Testing ten moments of two boson modes

The a are boson annihilation operators. Does any state have these means?
  (a) ⟨a₁⟩ = −0.1, ⟨a₁³⟩ = 0.1, ⟨a₁a₂⟩ = 0.2, ⟨a₁†a₁⟩ = 0.4, ⟨a₂†a₂⟩ = 1.05, ⟨a₁†a₁²⟩ = −0.1, ⟨a₁†a₁³⟩ = 0.2, ⟨a₂†a₁²⟩ = 0.4, ⟨a₁†a₁a₂⟩ = −0.05, ⟨a₁†²a₁²⟩ = 0.2
  (b) ⟨a₁⟩ = −0.4, ⟨a₁³⟩ = 0.5, ⟨a₁a₂⟩ = −0.4, ⟨a₁†a₁⟩ = 0.3, ⟨a₂†a₂⟩ = 1.1, ⟨a₁†a₁²⟩ = 0.4, ⟨a₁†a₁³⟩ = 0, ⟨a₂†a₁²⟩ = 0.3, ⟨a₁†a₁a₂⟩ = −0.3, ⟨a₁†²a₁²⟩ = 0.4
  (c) ⟨a₁⟩ = −0.7, ⟨a₁³⟩ = 0.3, ⟨a₁a₂⟩ = 0.2, ⟨a₁†a₁⟩ = 0.45, ⟨a₂†a₂⟩ = 0.25, ⟨a₁†a₁²⟩ = −0.1, ⟨a₁†a₁³⟩ = 0, ⟨a₂†a₁²⟩ = 0.1, ⟨a₁†a₁a₂⟩ = 0.1, ⟨a₁†²a₁²⟩ = 0.2
  (d) ⟨a₁⟩ = 0.5, ⟨a₁³⟩ = −0.5, ⟨a₁a₂⟩ = −0.28, ⟨a₁†a₁⟩ = 0.54, ⟨a₂†a₂⟩ = 0.7, ⟨a₁†a₁²⟩ = 0.24, ⟨a₁†a₁³⟩ = 0.5, ⟨a₂†a₁²⟩ = −0.26, ⟨a₁†a₁a₂⟩ = 0.02, ⟨a₁†²a₁²⟩ = 0.84

(a) For A = x₁·a₁† + x₂·a₂ + x₃·a₁†a₁ + x₄·a₁² with real x, every state has ⟨A†A⟩ = xᵀMx ≥ 0. Here Mᵢⱼ is the real part of ⟨Oᵢ†Oⱼ⟩, for the operators O in A. The given means are real, so the adjoint of each operator has the same mean:
  M₁₁ = 1 + ⟨a₁†a₁⟩; M₁₂ = ⟨a₁a₂⟩; M₁₃ = ⟨a₁⟩ + ⟨a₁†a₁²⟩; M₁₄ = ⟨a₁³⟩
  M₂₂ = ⟨a₂†a₂⟩; M₂₃ = ⟨a₁†a₁a₂⟩; M₂₄ = ⟨a₂†a₁²⟩
  M₃₃ = ⟨a₁†a₁⟩ + ⟨a₁†²a₁²⟩; M₃₄ = ⟨a₁†a₁³⟩
  M₄₄ = ⟨a₁†²a₁²⟩
With the given numbers, M = [[1.4, 0.2, −0.2, 0.1], [0.2, 1.05, −0.05, 0.4], [−0.2, −0.05, 0.6, 0.2], [0.1, 0.4, 0.2, 0.2]]. No principal 2 × 2 minor is negative. Completing squares,
  20xᵀMx = (x₁ + 4x₂ + 2x₃ + 2x₄)² + (1/5)(5x₂ − 9x₃)² + (1/3)(9x₁ − 2x₃)² − (143/15)x₃².

The squared forms are independent, so a negative coefficient makes xᵀMx negative for some x, and no state has these means. For example, A = a₂ − 2a₁² + a₁†a₁ demands ⟨a₁†a₁⟩ + ⟨a₂†a₂⟩ − 4⟨a₂†a₁²⟩ + 2⟨a₁†a₁a₂⟩ − 4⟨a₁†a₁³⟩ + 5⟨a₁†²a₁²⟩ ≥ 0, but 0.4 + 1.05 − 4·0.4 + 2·(−0.05) − 4·0.2 + 5·0.2 = −0.05.

(b) With the given numbers, M = [[1.3, −0.4, 0, 0.5], [−0.4, 1.1, −0.3, 0.3], [0, −0.3, 0.7, 0], [0.5, 0.3, 0, 0.4]]. Completing squares,
  10xᵀMx = (1/7)(−3x₂ + 7x₃)² + (1/4)(5x₁ + 3x₂ + 4x₄)² + (1/108)(27x₁ − 31x₂)² − (271/189)x₂².

No state has these means: A = 2a₁† + 2a₂ − 3a₁² + a₁†a₁ demands 4 + 4⟨a₁⟩ + 8⟨a₁a₂⟩ + 5⟨a₁†a₁⟩ + 4⟨a₂†a₂⟩ − 12⟨a₂†a₁²⟩ − 12⟨a₁³⟩ + 4⟨a₁†a₁a₂⟩ + 4⟨a₁†a₁²⟩ − 6⟨a₁†a₁³⟩ + 10⟨a₁†²a₁²⟩ ≥ 0, but 4 + 4·(−0.4) + 8·(−0.4) + 5·0.3 + 4·1.1 − 12·0.3 − 12·0.5 + 4·(−0.3) + 4·0.4 + 10·0.4 = −0.1.

(c) With the given numbers, M = [[1.45, 0.2, −0.8, 0.3], [0.2, 0.25, 0.1, 0.1], [−0.8, 0.1, 0.65, 0], [0.3, 0.1, 0, 0.2]]. Completing squares,
  20xᵀMx = (3x₁ + x₂ + 2x₄)² + (1/4)(x₁ + 4x₂ + 2x₃)² + (3/16)(−11x₁ + 8x₃)² − (47/16)x₁².

No state has these means: A = a₁† − a₂ − a₁² + a₁†a₁ demands 1 + 2⟨a₁⟩ − 2⟨a₁a₂⟩ + 2⟨a₁†a₁⟩ + ⟨a₂†a₂⟩ + 2⟨a₂†a₁²⟩ − 2⟨a₁³⟩ − 2⟨a₁†a₁a₂⟩ + 2⟨a₁†a₁²⟩ − 2⟨a₁†a₁³⟩ + 2⟨a₁†²a₁²⟩ ≥ 0, but 1 + 2·(−0.7) − 2·0.2 + 2·0.45 + 0.25 + 2·0.1 − 2·0.3 − 2·0.1 + 2·(−0.1) + 2·0.2 = −0.05.

(d) With the given numbers, M = [[1.54, −0.28, 0.74, −0.5], [−0.28, 0.7, 0.02, −0.26], [0.74, 0.02, 1.38, 0.5], [−0.5, −0.26, 0.5, 0.84]]. Completing squares,
  50xᵀMx = (1/35)(−14x₁ + 35x₂ + x₃ − 13x₄)² + (1/1785)(357x₁ + 187x₃ − 151x₄)² + (1/21777)(1037x₃ + 865x₄)² − (72305/7259)x₄².

No state has these means: A = a₁† + a₂ + a₁² − a₁†a₁ demands 1 − 2⟨a₁⟩ + 2⟨a₁a₂⟩ + 2⟨a₁†a₁⟩ + ⟨a₂†a₂⟩ + 2⟨a₂†a₁²⟩ + 2⟨a₁³⟩ − 2⟨a₁†a₁a₂⟩ − 2⟨a₁†a₁²⟩ − 2⟨a₁†a₁³⟩ + 2⟨a₁†²a₁²⟩ ≥ 0, but 1 − 2·0.5 + 2·(−0.28) + 2·0.54 + 0.7 + 2·(−0.26) + 2·(−0.5) − 2·0.02 − 2·0.24 − 2·0.5 + 2·0.84 = −0.14.